The first electron miniband of a GaAs/AlGaAs superlattice with three layers in 15.5 nm

At zero in-plane momentum, an electron's envelope u(z) has H = −(d/dz) p (d/dz) + V, with p = (38.1/m) meV nm² for a relative mass m. These model layers repeat without end:

layer | material | d (nm) | V (meV) | m
1 | Al0.2Ga0.8As | 3.5 | 165 | 0.084
2 | GaAs | 10 | 0 | 0.067
3 | Al0.1Ga0.9As | 2 | 85 | 0.075

Enclose miniband 1 for all Bloch vectors, in meV.

All bounds are rounded outwards (lower ones down, upper ones up). Widths, gaps and percentages come from the printed bounds.

A free (Neumann) cut lets u jump, so it can only lower the levels. A hard (Dirichlet) one forces u = 0, and can only raise them. Neither leaves any dependence on the Bloch vector. Cutting all three interfaces leaves boxes with levels V + p(jπ/d)², from j = 0 if free and j = 1 if hard. Here p ≈ 453.6, 568.7, 508 and pπ²/d² ≈ 365, 56.1, 1253. Rounded outwards, the free levels start 0, 56 and the hard ones 57, 225.

Each level is certified by a count. A layer's solution with end values u and w gives ⟨H − E⟩ = a(u² + w²) − 2buw, where q = √(|E − V|/p), a = pq cot qd and b = pq/sin qd (hyperbolic if E < V). Adding these forms gives an exact Schur complement, a cyclic matrix in which neighbouring interfaces couple by −b (the last by +b if u is antiperiodic). So the levels below E number Σ ⌊qd/π⌋, over layers with E > V, plus that matrix's negative pivots (Wittrick–Williams).

By Floquet theory the bottom of miniband 1 is the first periodic level. At E = 23.8, with p and q unrounded in the later columns:

layer | E − V | q | qd | a | b
1 | −141.2 | 0.5579 | 1.953 | 263.467 | 73.283
2 | 23.8 | 0.2046 | 2.046 | −59.829 | 130.819
3 | −61.2 | 0.3471 | 0.694 | 293.547 | 234.691

From the interface before layer 1, the diagonal is 557.014, 203.638, 233.718 and the corner entry −234.691. These rounded entries have pivots 557, 194, 0.061, of the same signs as the exact ones, so the count is 0 + 0 = 0 and the bottom is above 23.8.

The top of miniband 1 is the first antiperiodic level. At E = 27.7:

layer | E − V | q | qd | a | b
1 | −137.3 | 0.5502 | 1.926 | 260.39 | 74.34
2 | 27.7 | 0.2207 | 2.207 | −92.72 | 156.04
3 | −57.3 | 0.3359 | 0.672 | 291.10 | 235.86

From the interface before layer 1, the diagonal is 551.49, 167.67, 198.38 and the corner entry 235.86. These rounded entries have pivots 551, 158, −0.41, of the same signs as the exact ones, so the count is 0 + 1 = 1 and the top is below 27.7.

Bisecting on the same count gives the levels for each choice of cut:

cut at | bottom ≥ | top ≤ | excess over the last row's width | time
every interface | 0 | 57 | 1365% | –
middle of layer 1 only | 23.39 | 28.06 | 20% | 0.2 s on average
middle of layer 2 only | 23.1 | 86.5 | 1530% | –
middle of layer 3 only | 17.6 | 32.5 | 283% | –
no cut | 23.80 | 27.69 | – | 0.1 s

The free cut in layer 1 loses about 0.41 at the bottom. Adding γu² just after it and subtracting γu² just before it changes nothing in the uncut crystal, but makes the bound 23.69 at γ = 37, 23.80 at γ = 75 and 23.14 at γ = 150 meV nm. These γ are chosen from the uncut crystal's edge state, as about half, once and twice its p(du/dz)/u ≈ 74.7 there.

With no cut, the bottom is also at most 23.81 and the top at least 27.68, so the width lies in [3.87, 3.89]. Miniband 2 starts in [88.56, 88.57], so the gap above lies in [60.87, 60.89].